Sharing the kinetic energy among the terms of the potential −0.25/r^(3/2) + 10√r + r²

In the continuum in three dimensions, H = −∇² + V(r) (ħ = 1, mass ½), with V(r) = −0.25/r^(3/2) + 10√r + r². Bound the lowest level E for ℓ = 1, ℓ = 3 and ℓ = 5 by splitting H into three one-term problems. Errors, in brackets, are relative to the kinetic energy.

Bounds are rounded outwards (lower ones down, upper ones up), and the scaled levels ε are rounded down. Errors come from the printed numbers.

Give each term a share x of T = −∇². The lowest level of a sum is at least the sum of the lowest levels, which by scaling are 0.00390625ε/x³ for −0.25/r^(3/2), 10^(4/5) x^(1/5) ε for 10√r and √x ε for r². Each ε is the level for coefficients of unit size. It depends on λ, where the centrifugal term is (λ² − ¼)/r². For r², ε = 2 + 2λ. Validated node counts bound ε from below in the other cases. The best shares make ⟨T⟩ equal in the pieces' own ground states. Next, λ²/r² can have its own shares y, so that a piece's kinetic part is proportional to x(−d²/dr² − 1/(4r²)) + yλ²/r², and its own λ is λ√(y/x). The best y make the pieces agree on ⟨1/r²⟩ too. Moments are uncertified, as is a piece's slack, which is its energy in the true state minus its lowest level. Errors are measured from the middle of the true level's interval.

For ℓ = 1, λ = 1.5, and the true level has 16.0263540 < E < 16.0263541, ⟨T⟩ ≈ 4.30 and ⟨1/r²⟩ ≈ 1.22. With ε = −0.00265371, 2.30049 and 5, equal shares give −0.0003 + 11.652 + 2.887, or E ≥ 14.53 (35%), and ⟨T⟩ ≈ 0.00252, 6.99 and 4.33. Shares 0.0518, 0.6112 and 0.337 give −0.07458 + 13.15398 + 2.90259, or E ≥ 15.981 (1.1%), with ⟨T⟩ ≈ 4.32, 4.30 and 4.31, and ⟨1/r²⟩ ≈ 1.56, 1.25 and 1.15. With both kinds of share:
term | x | y | own λ | ε | level | ⟨1/r²⟩ | share of slack
−0.25/r^(3/2) | 0.011 | 0.0677 | 3.7213 | −0.000023139 | −0.06791 | 1.22 | 18%
10√r | 0.569 | 0.6343 | 1.5837 | 2.33357 | 13.15356 | 1.22 | 32%
r² | 0.42 | 0.298 | 1.2635 | 4.52699 | 2.93382 | 1.22 | 50%
This sums to E ≥ 16.0194 (0.16%), so y removes 85% of the error. The radial function r exp(−½(r/b)²) has ⟨H⟩ ≈ 2.5/b² − 0.172842/b^(3/2) + 12.0989√b + 2.5b². At b = 0.763 that is 4.2943 − 0.2593 + 10.5684 + 1.4554, so E ≤ 16.059 (0.76%). The radial function r exp(−½(r/b)^1.7) has ⟨H⟩ ≈ 1.7154006/b² − 0.135352/b^(3/2) + 13.2489186√b + 3.6763724b². At b = 0.632 that is 4.2946858 − 0.2693947 + 10.5326820 + 1.4684314, so E ≤ 16.026405 (0.0012%).

For ℓ = 3, λ = 3.5, and the true level has 22.4820610 < E < 22.4820611, ⟨T⟩ ≈ 6.48 and ⟨1/r²⟩ ≈ 0.421. With ε = −0.000032362, 2.95445 and 9, equal shares give −3×10⁻⁶ + 14.9642 + 5.1962, or E ≥ 20.16 (36%), and ⟨T⟩ ≈ 0.0000307, 8.98 and 7.79. Shares 0.0156, 0.5014 and 0.483 give −0.0333 + 16.2373 + 6.2548, or E ≥ 22.458 (0.37%), with ⟨T⟩ ≈ 6.40, 6.48 and 6.47, and ⟨1/r²⟩ ≈ 0.476, 0.431 and 0.411. With both kinds of share:
term | x | y | own λ | ε | level | ⟨1/r²⟩
−0.25/r^(3/2) | 0.0028 | 0.0177 | 8.7999 | −0.000000179474 | −0.03194 | 0.425
10√r | 0.42 | 0.5223 | 3.9030 | 3.06231 | 16.24423 | 0.422
r² | 0.5772 | 0.46 | 3.1245 | 8.24904 | 6.26710 | 0.421
This sums to E ≥ 22.4793 (0.043%), so y removes 89% of the error. The radial function r³ exp(−½(r/b)^1.8) has ⟨H⟩ ≈ 3.3544073/b² − 0.0773547/b^(3/2) + 15.3224741√b + 6.0503638b². At b = 0.72 that is 6.4706931 − 0.1266158 + 13.0015504 + 3.1365086, so E ≤ 22.482137 (0.0012%).

For ℓ = 5, λ = 5.5, and the true level has 28.091012 < E < 28.091013, ⟨T⟩ ≈ 8.63 and ⟨1/r²⟩ ≈ 0.245. With ε = −0.00000262734, 3.44244 and 13, equal shares give −3×10⁻⁷ + 17.436 + 7.506, or E ≥ 24.94 (37%), and ⟨T⟩ ≈ 2.49×10⁻⁶, 10.5 and 11.3. Shares 0.00773, 0.424 and 0.56827 give −0.02222 + 18.29530 + 9.79988, or E ≥ 28.072 (0.22%), with ⟨T⟩ ≈ 8.62, 8.63 and 8.62, and ⟨1/r²⟩ ≈ 0.268, 0.249 and 0.241. With both kinds of share:
term | x | y | own λ | ε | level | ⟨1/r²⟩
−0.25/r^(3/2) | 0.0013 | 0.00844 | 14.014 | −0.0000000119945 | −0.02133 | 0.244
10√r | 0.33 | 0.439 | 6.3436 | 3.62004 | 18.29853 | 0.245
r² | 0.6687 | 0.55256 | 4.9996 | 11.9992 | 9.81224 | 0.245
This sums to E ≥ 28.0894 (0.019%), so y removes 92% of the error. The radial function r⁵ exp(−½(r/b)^1.8) has ⟨H⟩ ≈ 4.664795/b² − 0.0538751/b^(3/2) + 17.077724√b + 9.071676b². At b = 0.735 that is 8.634911 − 0.085498 + 14.641098 + 4.900746, so E ≤ 28.09126 (0.0029%).